3-state Potts model on the edge-decorated honeycomb lattice, with J₁, J₂, J₃, J₄ and J₅

The infinite edge-decorated honeycomb lattice has sites (2,0), (0,2) of type A and (3,0), (1,1), (0,3) of type B, repeated with periods (2,2) and (−2,4), with metric R² = x² + xy + y². Each site has one of 3 colours s, and H = Σ J δ(sᵢ, sⱼ), counting each pair once, with couplings labelled by symmetry class.

class | R² | example | pairs per site
1 | 1 | (2,0) to (1,1), A–B | 6/5
2 | 3 | (3,0) to (1,1), B–B | 6/5
3 | 4 | (2,0) to (0,2), A–A | 3/5
4 | 7 | (0,2) to (3,0), A–B | 12/5
5 | 9 | (3,0) to (0,3), B–B | 6/5

Bound the ground-state energy per site, E₀, for (J₁, J₂, J₃, J₄, J₅) = (8, 4, 9, 4, 2), (8, 3, 2, −2, −1) and (10, −2, 1, 1, 3).

With spatial averages P = ⟨δ(sᵢ, sⱼ)⟩, the energy per site is E = (6/5)J₁P₁ + (6/5)J₂P₂ + (3/5)J₃P₃ + (12/5)J₄P₄ + (6/5)J₅P₅. An inequality that holds in every state of a small cluster can be averaged over all the cluster's symmetry images. That makes it a linear constraint on these moments in any configuration, periodic or not. Below, a, b, c, … are the values on a cluster's sites, in order, and brackets give the classes of their pairs. Each step adds a constraint that the last optimum violates, and minimizes E again. The steps were picked from a wider search, with the final certificate known.

For (8, 4, 9, 4, 2), E = (48/5)P₁ + (24/5)P₂ + (27/5)P₃ + (48/5)P₄ + (12/5)P₅. Term by term, E ≥ 0 at the moments (P₁, P₂, P₃, P₄, P₅) = (0, 0, 0, 0, 0).
On the 4-site cluster a (2,−1), b (2,0), c (3,0), d (0,2) [ab, bc in class 1; ac in 2; bd in 3; ad, cd in 4], unit weights give ⟨Σ N²⟩ = 4 + 4P₁ + 2P₂ + 2P₃ + 4P₄ ≥ 4+1+1, or L₁ = −1 + 2P₁ + P₂ + P₃ + 2P₄ ≥ 0. Here N is the total weight of the sites of one colour, and 3 integers with a given sum have the least Σ N² when as equal as possible. It was −1 at the last optimum; now linear programming gives E ≥ 24/5 at (0, 0, 0, 1/2, 0).
On the centred triangle a (2,−1), b (2,0), c (3,0), d (1,1) [ab, bc, bd in 1; ac, ad, cd in 2], unit weights give ⟨Σ N²⟩ = 4 + 6P₁ + 6P₂ ≥ 4+1+1, or L₂ = −1 + 3P₁ + 3P₂ ≥ 0. It was −1, but (0, 1/3, 0, 1/3, 0) still reaches 24/5.
On a (2,0), b (3,0), c (0,2), d (0,3) [ab, cd in 1; ac in 3; ad, bc in 4; bd in 5], unit weights give ⟨Σ N²⟩ = 4 + 4P₁ + 2P₃ + 4P₄ + 2P₅ ≥ 4+1+1, or L₃ = −1 + 2P₁ + P₃ + 2P₄ + P₅ ≥ 0. It was −1/3, but (1/3, 0, 0, 1/6, 0) still reaches 24/5.
On a (2,−1), b (3,0), c (1,1), d (0,2) [cd in 1; ab, ac, bc in 2; ad, bd in 4], unit weights give ⟨Σ N²⟩ = 4 + 2P₁ + 6P₂ + 4P₄ ≥ 4+1+1, or L₄ = −1 + P₁ + 3P₂ + 2P₄ ≥ 0. It was −1/3; now E ≥ 76/15 at (2/9, 1/9, 0, 2/9, 1/9).
On a (2,−1), b (2,0), c (3,0), d (1,1), e (0,2) [ab, bc, bd, de in 1; ac, ad, cd in 2; be in 3; ae, ce in 4], unit weights give ⟨Σ N²⟩ = 5 + 8P₁ + 6P₂ + 2P₃ + 4P₄ ≥ 4+4+1, or L₅ = −2 + 4P₁ + 3P₂ + P₃ + 2P₄ ≥ 0. It was −1/3; now E ≥ 26/5 at (1/3, 1/6, 0, 1/12, 1/6).
The certificate is E − 26/5 = (6/5)L₁ + (12/5)L₃ + (4/5)L₄ + (2/5)L₅ + (7/5)P₃, in which no term is negative. From above, a search of periodic cells suggests colour 1 at (2,−12), (4,−11), (8,0), (1,1), (7,1), (0,2), (−12,3), (−11,4), (0,8), (0,9); colour 2 at (3,−9), (−9,0), (4,0), (10,0), (4,1), (0,3), (−12,4), (1,4), (−13,5), (0,10); otherwise colour 3, with periods (2,2), (18,−18) (30-site cell). Per cell 12 of 36, 6 of 36, 0 of 18, 6 of 72 and 6 of 36 pairs are alike, which matches the optimum, so E₀ = 26/5.
Relative to the ordering energy (a uniformly random configuration’s energy minus this one’s), 53/5 − 26/5 = 27/5, the gap went 96%, 7.4%, 7.4%, 7.4%, 2.5%, 0, and dropping one constraint reopens it to 2.5% (L₁), 7.4% (L₃), 7.4% (L₄) or 2.5% (L₅). For general couplings the multipliers are (9J₄ − 3J₂ − 9J₅)/5 on L₁, 6J₅/5 on L₃, (2J₂ + 2J₄ + 2J₅ − 2J₁)/5 on L₄, (2J₁ + J₂ − 5J₄ + J₅)/5 on L₅ and (2J₂ + 3J₃ + 2J₅ − 2J₁ − 4J₄)/5 on P₃. Varying J₅ alone, the proof holds for 0 ≤ J₅ ≤ 8/3. Below 0 the structure is beaten by colour 1 where x − y ≡ 2 mod 3; colour 2 for 1; otherwise colour 3 (5-site cell), with moments (0, 1, 0, 0, 1).

For (8, 3, 2, −2, −1), E = (48/5)P₁ + (18/5)P₂ + (6/5)P₃ − (24/5)P₄ − (6/5)P₅. With L₁ to L₅, E ≥ −24/5 at (0, 1/3, 0, 1, 1).
On (2,−1), (3,0), (0,2) [ab in 2; ac, bc in 4], weights 1, 1, −1 give ⟨Σ N²⟩ = 3 + 2P₂ − 4P₄ ≥ 1, or L₆ = 1 + P₂ − 2P₄ ≥ 0. It was −2/3; now E ≥ −16/5 at (0, 1/3, 0, 2/3, 1).
On (2,0), (3,0), (0,3) [ab in 1; ac in 4; bc in 5], weights 1, 1, −1 give ⟨Σ N²⟩ = 3 + 2P₁ − 2P₄ − 2P₅ ≥ 1, or L₇ = 1 + P₁ − P₄ − P₅ ≥ 0. It was −2/3; now E ≥ −12/5 at (0, 1/3, 0, 2/3, 1/3).
The certificate is E + 12/5 = (3/5)L₂ + (9/5)L₆ + (6/5)L₇ + (33/5)P₁ + (6/5)P₃. Take colour 1 at (3,−3), (0,−2), (2,−1), (5,−1), (−4,0), (3,0), (10,0), (−2,1), (7,1), (−7,2), (0,2), (4,2), (−4,4), (1,4), (0,9); colour 2 at (2,−7), (0,−4), (4,−4), (1,−2), (−2,0), (2,0), (9,0), (4,1), (−1,2), (−3,3), (0,3), (2,4), (−1,5), (1,7), (0,10); otherwise colour 3, with periods (6,6), (−6,12) (45-site cell). Per cell 0 of 54, 18 of 54, 0 of 27, 72 of 108 and 18 of 54 pairs are alike, which matches the optimum, so E₀ = −12/5.
Relative to the ordering energy, 14/5 + 12/5 = 26/5, the gap went 46%, 15%, 0, and dropping one constraint reopens it to 2.9% (L₂), 23% (L₆) or 15% (L₇). The simpler choice of colour 1 where x − y ≡ 0, 4, 5 mod 9; colour 2 for 1, 2, 6; otherwise colour 3 (15-site cell) has moments (0, 1/3, 0, 2/3, 0), so the certificate's nonzero term is L₇ = 1/3, and it lies (6/5)·(1/3) = 2/5 above the lower bound.

For (10, −2, 1, 1, 3), E = 12P₁ − (12/5)P₂ + (3/5)P₃ + (12/5)P₄ + (18/5)P₅. With L₁ to L₇, E ≥ −9/5 at (0, 1, 1, 0, 0).
On (3,0), (1,1), (0,3) [ab, bc in 2; ac in 5], weights 1, −1, 1 give ⟨Σ N²⟩ = 3 − 4P₂ + 2P₅ ≥ 1, or L₈ = 1 − 2P₂ + P₅ ≥ 0. It was −1; now E ≥ −3/5 at (0, 1/2, 1, 0, 0).
On a (1,−2), b (2,0), c (−2,1), d (1,1), e (0,2) [bd, de in 1; be in 3; ab, ce in 4; ac, ad, cd in 5; ae, bc in a further class 7, with R² = 13], weights 1, −1, 2, 1, 2 give ⟨Σ N²⟩ = 11 + 2P₁ − 4P₃ + 6P₄ + 10P₅ ≥ 4+4+1, or L₉ = 1 + P₁ − 2P₃ + 3P₄ + 5P₅ ≥ 0. It was −1; now E ≥ −3/7 at (0, 1/2, 5/7, 1/7, 0).
On (2,0), (−2,1), (0,2) [ac in 3; bc in 4; ab in 7], weights −1, 1, 1 give ⟨Σ N²⟩ = 3 − 2P₃ + 2P₄ − 2P₇ ≥ 1, or 1 − P₃ + P₄ − P₇ ≥ 0. On a (1,−2), b (2,0), c (−2,1), d (1,1) [bd in 1; ab in 4; ac, ad, cd in 5; bc in 7], unit weights give ⟨Σ N²⟩ = 4 + 2P₁ + 2P₄ + 6P₅ + 2P₇ ≥ 4+1+1, or −1 + P₁ + P₄ + 3P₅ + P₇ ≥ 0. Adding these two cancels P₇ and leaves L₁₀ = P₁ − P₃ + 2P₄ + 3P₅ ≥ 0. It was −3/7; now E ≥ −3/10 at (0, 1/2, 1/2, 1/4, 0).
The certificate is E + 3/10 = (9/10)L₃ + (6/5)L₈ + (3/10)L₁₀ + (99/10)P₁ + (3/5)P₅. Take colour 1 at (1,−2), (−1,−1), (−3,0), (2,0), (4,0), (−5,1), (0,2), (4,2), (6,2), (0,4); colour 2 at (0,−3), (2,−2), (−4,0), (−2,1), (4,1), (−1,2), (−3,3), (0,3), (3,3), (1,4); otherwise colour 3, with periods (8,−4), (2,8) (30-site cell). Per cell 0 of 36, 20 of 36, 10 of 18, 12 of 72 and 4 of 36 pairs are alike, and the moments are (0, 5/9, 5/9, 1/6, 1/9), so −3/10 ≤ E₀ ≤ −1/5. The gap, (3/10)·(1/9) + (3/5)·(1/9) = 1/10, comes from L₁₀ = 1/9 and P₅ = 1/9. The search did not close it.
Relative to the ordering energy, 27/5 + 1/5 = 28/5, the gap went 29%, 7.1%, 4.1%, 1.8%, and dropping one constraint widens it to 9.8% (L₃), 23% (L₈) or 4.1% (L₁₀). The simpler choice of colour 1 where x − y ≡ 2, 4, 8, 15, 22 mod 24; colour 2 for 3, 10, 14, 16, 20; otherwise colour 3 (20-site cell) has moments (0, 2/3, 2/3, 0, 1/3), so the certificate's nonzero terms are L₁₀ = 1/3 and P₅ = 1/3, and it lies (3/10)·(1/3) + (3/5)·(1/3) = 3/10 above the lower bound.

The searches whose results were kept took 0.5 s.